Order of two Bloch levels at M in a tetragonal lattice with space group P4̄2c

A particle in the infinite continuum has H = −∇² + V, with

V = −0.2 C₁ − 0.1 C₂ − 0.1 C₃
C₁ = cos x + cos y
C₂ = cos x sin z − cos y sin z
C₃ = sin 2x sin y cos z − sin x sin 2y cos z

The coordinates are the phases bᵢ·r of the cell's reciprocal basis, so ∇² = ∂x² + ∂y² + 1.5∂z², with energies in units of ħ²b₁²/2m. Reciprocal vectors G = (h, j, l) have integer entries, and |G|² = h² + j² + 1.5l².

At Bloch vector k = (1/2, 1/2, 0), sector A is even under (x, y, z) → (−y, −x, z + π) and (−x, y, −z + π). Sector B is even under (−y, −x, z + π), and odd under (−x, −y, z). Bound their lowest levels, E_A and E_B, and Δ = E_B − E_A.

Bounds are rounded outwards (lower ones down, upper ones up), and each term in a sum's upper bound is rounded up. Percentages, and bounds on Δ for this V, come from the printed numbers.

Term by term V ≥ −(0.2×2 + 0.1×2 + 0.1×2) = −0.8, and subdividing the cell proves V ≥ v = −0.401.

Sector A has symmetrized waves of kinetic energy 0.5, 2.5, 4, …, of which six are needed.

function | kinetic energy t | mean square
f₁ = cos(x/2) cos(y/2) | 0.5 | 1/4
f₂ = cos(3x/2) cos(y/2) + cos(x/2) cos(3y/2) | 2.5 | 1/2
f₃ = sin(3x/2) sin(y/2) cos z − sin(x/2) sin(3y/2) cos z | 4 | 1/4
f₄ = cos(3x/2) cos(y/2) sin z − cos(x/2) cos(3y/2) sin z | 4 | 1/4
f₅ = sin(5x/2) sin(y/2) cos z − sin(x/2) sin(5y/2) cos z | 8 | 1/4
f₆ = sin(5x/2) sin(3y/2) cos z − sin(3x/2) sin(5y/2) cos z | 10 | 1/4

C₁f₁ = f₁ + (1/2) f₂
C₂f₁ = (1/2) f₄
C₃f₁ = (1/4) f₃ + (1/4) f₅ + (1/4) f₆
Vf₁ = −0.2 f₁ − 0.1 f₂ − 0.025 f₃ − 0.05 f₄ − 0.025 f₅ − 0.025 f₆

So f₁ has energy θ = 0.5 − 0.2 = 0.3, and squared couplings (after normalization) w₂ = 0.1²×2 = 0.02, w₃ = 0.025² = 0.000625, w₄ = 0.05² = 0.0025, w₅ = 0.025² = 0.000625 and w₆ = 0.025² = 0.000625. Orthogonal to f₁, H ≥ t + v ≥ 2.5 − 0.401 = 2.099. By the Schur complement, any E below 2.099 with Σ w/(t + v − E) ≤ θ − E is a lower bound. At E = 0.287 the sum is 0.02/1.812 + 0.003125/3.312 + 0.000625/7.312 + 0.000625/9.312 ≤ 0.0111 + 0.0010 + 0.0001 + 0.0001 = 0.0123, and θ − E = 0.013, so E_A ≥ 0.287. Temple's inequality, with variance Σw = 0.024375 and the second level at least 2.099, gives 0.3 − 0.024375/1.799 ≥ 0.286. V averages −0.1 in f₂, so f₁ + u f₂ has energy (0.3 − 0.4 u + 4.8 u²)/(1 + 2 u²), and u = 0.047 gives E_A ≤ 0.291.

Sector B starts at t = 0.5, 2, 2, …, of which eight are needed.

function | t | mean square
g₁ = sin(x/2 − y/2) | 0.5 | 1/2
g₂ = sin(x/2 + y/2) sin z | 2 | 1/4
g₃ = sin(3x/2 − y/2) + sin(x/2 − 3y/2) | 2.5 | 1
g₄ = sin(3x/2 − y/2) sin z − sin(x/2 − 3y/2) sin z | 4 | 1/2
g₅ = sin(3x/2 − y/2) cos z − sin(x/2 − 3y/2) cos z | 4 | 1/2
g₆ = sin(3x/2 + 3y/2) cos z | 6 | 1/4
g₇ = sin(5x/2 + y/2) cos z + sin(x/2 + 5y/2) cos z | 8 | 1/2
g₈ = sin(5x/2 − 3y/2) cos z − sin(3x/2 − 5y/2) cos z | 10 | 1/2

C₁g₁ = (1/2) g₃
C₂g₁ = −g₂ + (1/2) g₄
C₃g₁ = −(1/4) g₅ + (1/2) g₆ − (1/4) g₇ + (1/4) g₈
Vg₁ = 0.1 g₂ − 0.1 g₃ − 0.05 g₄ + 0.025 g₅ − 0.05 g₆ + 0.025 g₇ − 0.025 g₈

Here θ = 0.5, and w₂ = 0.1²/2 = 0.005, w₃ = 0.1²×2 = 0.02, w₄ = 0.05² = 0.0025, w₅ = 0.025² = 0.000625, w₆ = 0.05²/2 = 0.00125, w₇ = 0.025² = 0.000625 and w₈ = 0.025² = 0.000625. E must stay below 2 − 0.401 = 1.599. At E = 0.481 the sum is 0.005/1.118 + 0.02/1.618 + 0.003125/3.118 + 0.00125/5.118 + 0.000625/7.118 + 0.000625/9.118 ≤ 0.0045 + 0.0124 + 0.0011 + 0.0003 + 0.0001 + 0.0001 = 0.0185, and θ − E = 0.019, so E_B ≥ 0.481. Temple's inequality, with variance Σw = 0.030625, gives 0.5 − 0.030625/1.099 ≥ 0.472. V averages 0 in g₃, so g₁ + u g₃ has energy (0.5 − 0.4 u + 5 u²)/(1 + 2 u²), and u = 0.05 gives E_B ≤ 0.491.

So far 0.19 ≤ Δ ≤ 0.204, which already puts A lower. Now let P project on a sector's n functions of least kinetic energy, listed above or not. Ritz's upper bound ignores the rest. Schur's lower bound keeps the couplings to them, but lowers V to −0.401 among them. Aronszajn's lowers W = V + 0.401 ≥ 0 to WP(PWP)⁻¹PW, and also bounds the second level, which Temple's inequality needs.

sector | n | Ritz (upper) | Schur | Aronszajn | Temple | (upper − best lower)/splitting | time
A | 1 | 0.300 | 0.287 | 0.288 | 0.287 | 6.1% | 5 ms
A | 4 | 0.28976 | 0.28958 | 0.28958 | 0.28913 | 0.092% | 5 ms
A | 10 | 0.289656 | 0.289592 | 0.289592 | 0.289378 | 0.033% | 6 ms
A | 23 | 0.28959529 | 0.28959513 | 0.28959513 | 0.28959414 | 8.2×10⁻⁵% | 7 ms
B | 1 | 0.500 | 0.481 | 0.482 | 0.472 | 9.2% | 5 ms
B | 3 | 0.497 | 0.482 | 0.483 | 0.479 | 7.1% | 6 ms
B | 9 | 0.48586 | 0.48541 | 0.48541 | 0.48407 | 0.23% | 6 ms
B | 20 | 0.485513 | 0.485442 | 0.485443 | 0.485089 | 0.036% | 8 ms
B | 47 | 0.48544591 | 0.48544560 | 0.48544560 | 0.48544296 | 0.00016% | 14 ms

Hence 0.19585031 ≤ Δ ≤ 0.19585078, and A is lower. Among all the levels at this k (uncertified), E_A is band 1 and E_B is shared by bands 2 and 3.

First-order perturbation theory gives Δ = 0.2. Second order gives 0.3 − 0.02/2 − 0.003125/3.5 − 0.000625/7.5 − 0.000625/9.5 ≈ 0.288958 for A, which is provably too low, by about 0.33% of |Δ|. For B it gives 0.5 − 0.005/1.5 − 0.02/2 − 0.003125/3.5 − 0.00125/5.5 − 0.000625/7.5 − 0.000625/9.5 ≈ 0.485397, which is provably too low, by about 0.025% of |Δ|.

With λV in place of V, the two unrounded second-order sums predict Δ ≈ 0.2 λ − 0.003561 λ².

λ | predicted | certified Δ
−1 | −0.204 | [−0.203, −0.202]
0.25 | 0.0498 | [0.0497, 0.0498]
0.5 | 0.0991 | [0.0990, 0.0991]
1 | 0.196 | [0.195, 0.196]
2 | 0.386 | [0.381, 0.382]
4 | 0.743 | [0.717, 0.718]